Temple and Schur bounds for Mn₄ as a cubane

Sites 1, 2, 3 are Mn³⁺ (s = 2); site 4 is Mn²⁺ (s = 5/2). H = Σ J Sᵢ·Sⱼ over 6 bonds (model values, cm⁻¹):
J = −8 on 1–2, 1–3
J = −7 on 2–3
J = 5 on 1–4, 2–4
J = 4 on 3–4
Bound E(S), the lowest energy of total spin S, and find the ground state's spin.

Bounds are rounded outwards (lower ones down, upper ones up), and the squared elements w and the terms of Schur's sum are rounded up. Errors and differences come from the printed numbers.

With S(…) summing spins, H is H₀ = −7 S₂·S₃ − 8 S₁·S(2,3) + 5 S(1,2,3)·S₄ plus V = −S₃·S₄. If S(2,3) and S(1,2,3) have spins a and b, H₀ has Kambe's levels ε = 0.5 a(a+1) − 6.5 b(b+1) + 2.5 S(S+1) + 44.125. Also −S₃·S₄ ≥ −2×(5/2) = −5.

By Weyl, a sector's nth level is at least its nth ε − 5; ρ is this bound for n = 2. Its first Kambe state has ⟨H⟩ = η ≥ E, where each bond of V adds J × projection factors × the dot product of the groups it joins. V's squared elements w to other states follow from 6j symbols, and only nonzero ones are listed. Temple gives E ≥ η − Σw/(ρ − η) if η < ρ. The Schur complement gives E ≥ L if L < ρ and Σ w/(ε − 5 − L) ≤ η − L.

S = 7/2, 18 multiplets: (a, b) = (4, 6) at ε = −179.5, (3, 5) at −105.5, (4, 5) at −101.5, (2, 4) at −43.5, …
  η = −179.5 − 1×(1/3)×(−35/2) = −521/3, between −173.66667 and −173.66666, and ρ = −110.5.
  To (3, 5) at −105.5: w < 1.724
  To (4, 5) at −101.5: w < 0.5745
  Temple: E ≥ −173.66667 − 2.2985/63.16666 ≥ −173.7031.
  Schur: L = −173.7025 works, as 1.724/63.2025 + 0.5745/67.2025 ≤ 0.02728 + 0.00855 = 0.03583 ≤ 0.03583.

S = 9/2, 15 multiplets: (a, b) = (4, 6) at ε = −157, (3, 5) at −83, (4, 5) at −79, (2, 4) at −21, …
  η = −157 − 1×(1/3)×(−13) = −458/3, between −152.66667 and −152.66666, and ρ = −88.
  To (3, 5) at −83: w < 3.394
  To (4, 5) at −79: w < 1.132
  Temple: E ≥ −152.66667 − 4.526/64.66666 ≥ −152.7367.
  Schur: L = −152.7356 works, as 3.394/64.7356 + 1.132/68.7356 ≤ 0.05243 + 0.01647 = 0.0689 ≤ 0.06893.

Diagonalization certifies −173.698508 ≤ E(7/2) ≤ −173.698507. Errors from that upper end, relative to η − E ≈ −173.66666 + 173.698507 = 0.031847, with Schur and Ritz keeping the lowest Kambe states exactly:
  Weyl: ≥ −184.5 (33917%)
  Temple: ≥ −173.7031 (14%)
  1 state: ≥ −173.7025 (13%), ≤ −173.66666 (100%)
  2 states: ≥ −173.6996 (3.4%), ≤ −173.6907 (25%)
  3 states: ≥ −173.698509 (<0.01%), ≤ −173.698483 (0.075%)

For other spins Weyl gives E(11/2) ≥ −134.5 from (4, 6), E(5/2) ≥ −128 from (3, 5), E(13/2) ≥ −102 from (4, 6), and no less for the rest. So S = 7/2 is lowest, by between −152.7356 + 173.698507 = 20.962907 and −152.66666 + 173.698508 = 21.031848 cm⁻¹.